Closed-walk bounds for the Γ-matrix Kitaev model on the kagome lattice with bonds across the hexagons, K = (2, 3)

Eight-level systems, each with seven anticommuting Hermitian matrices Γ that square to 1, sit on the infinite kagome lattice with bonds across the hexagons. Its 2D cell has three sites (A1 to A3), and A2(0,1) is A2 shifted by (0,1) cells. Each cell's nine bonds form two symmetry classes:
class 1, K₁ = 2: A1–A2, A1–A2(0,1), A1–A3, A1–A3(−1,1), A2–A3, A2–A3(−1,0) (making a connected net)
class 2, K₂ = 3: A1–A1(1,0), A2–A2(1,−1), A3–A3(0,1) (diameters of the hexagons, making chains)
A site uses a different Γ for each of its bonds in H = Σ K ΓᵢΓⱼ. Bound the ground-state energy per site, e, without assuming a flux sector.

Bounds are rounded outwards (lower ones down, upper ones up), and any percentage after “over” down. Gaps come from the printed bounds.

Kitaev's mapping turns H into free Majorana fermions with conserved bond signs uᵢⱼ = −uⱼᵢ = ±1. For the best signs, e = −⟨|ε|⟩/2, averaged over the eigenvalues ε of Mᵢⱼ = iKuᵢⱼ. Row sums show |ε| ≤ 14. The moments μₙ = ⟨εⁿ⟩ count closed walks, and odd loops cancel against their reverses. Let w₁, w₂ be the mean product of iu around these loops, from −1 (π flux) to 1:
w₁: A1–A3–A2(1,0)–A1(1,0), six squares a cell
w₂: A1–A3–A3(0,1)–A1(1,0), three squares a cell
With ΣK² = 34 at A1,
  μ₂ = 34
  μ₄ = 2086 + 384w₁ + 288w₂
  μ₆ = 153588 + 66240w₁ + 47520w₂ + 20992v
where −1 ≤ v ≤ 1 averages the 41 further loops a cell that 6 steps can trace.

Cauchy–Schwarz gives e ≥ −√μ₂/2 ≥ −2.9155. An even polynomial that touches t = |ε| from above at 5 and 7 uses more:
  219275 + 19371t² − 183t⁴ + t⁶ − 120960t = (t − 5)²(t − 7)²(179 + 24t + t²) ≥ 0.
Averaging gives 120960⟨|ε|⟩ ≤ 649739 − 4032w₁ − 5184w₂ + 20992v, which is at most 679947, at w₁ = −1, w₂ = −1 and v = 1. So e ≥ −226649/80640 > −2.8107.

For a trial sector, take u = 1 along each bond as listed, but −1 on A2–A3, A1–A1(1,0), A1(0,1)–A2(0,1) and A3(0,1)–A3(0,2), repeated by (1,0) and (1,−2). Then w₁ = 0 and w₂ = −1, and this sector has μ₄ = 1798 and μ₆ = 109268. Hölder's inequality gives e ≤ −√(μ₂³/μ₄)/2 ≤ −2.3377, and polynomials under |ε| of degree 8 and 60 give −2.5662 and −2.6440. An uncertified band sum is −2.6450.

Any even polynomial above |ε| on [0, 14] bounds e from below once every loop is given its worst flux. A linear program picks one of each degree, and Sturm's theorem checks it. The last two columns describe the uncertified optimum, and like the gap they use the loop relations.
degree | loop types | e ≥ | with loop relations | relative gap to −2.6440 | touches at t | w₁, w₂
2 | 0 | −2.9155 | −2.9155 | 10% | 5.8 | –
4 | 2 | −2.8869 | −2.8421 | 7.5% | 5.5, 14.0 | 0, −1
6 | 11 | −2.8024 | −2.7124 | 2.6% | 3.9, 8.5 | −0.33, −0.33
8 | 78 | −2.8024 | −2.7121 | 2.6% | 3.9, 8.4 | −0.29, −0.41
Two loops of type 1 merge into one of type 2, whose sign is their product. That relation requires −2w₁ − w₂ ≤ 1. Without the relations, the optimum at degree 4 has w₁ = −1 and w₂ = −1, which makes the left side 3.

The best lower bound is the table's entry for degree 8 with loop relations, from a separate polynomial that isn't printed. So −2.7121 ≤ e ≤ −2.6440. At degree 8 with the loop relations, w₁ ≥ 0.43 would force e ≥ −2.6424, so over 28% of those squares have π flux. The 0.0681 between the bounds is too wide for this energy argument to fix the sign of w₁ or w₂.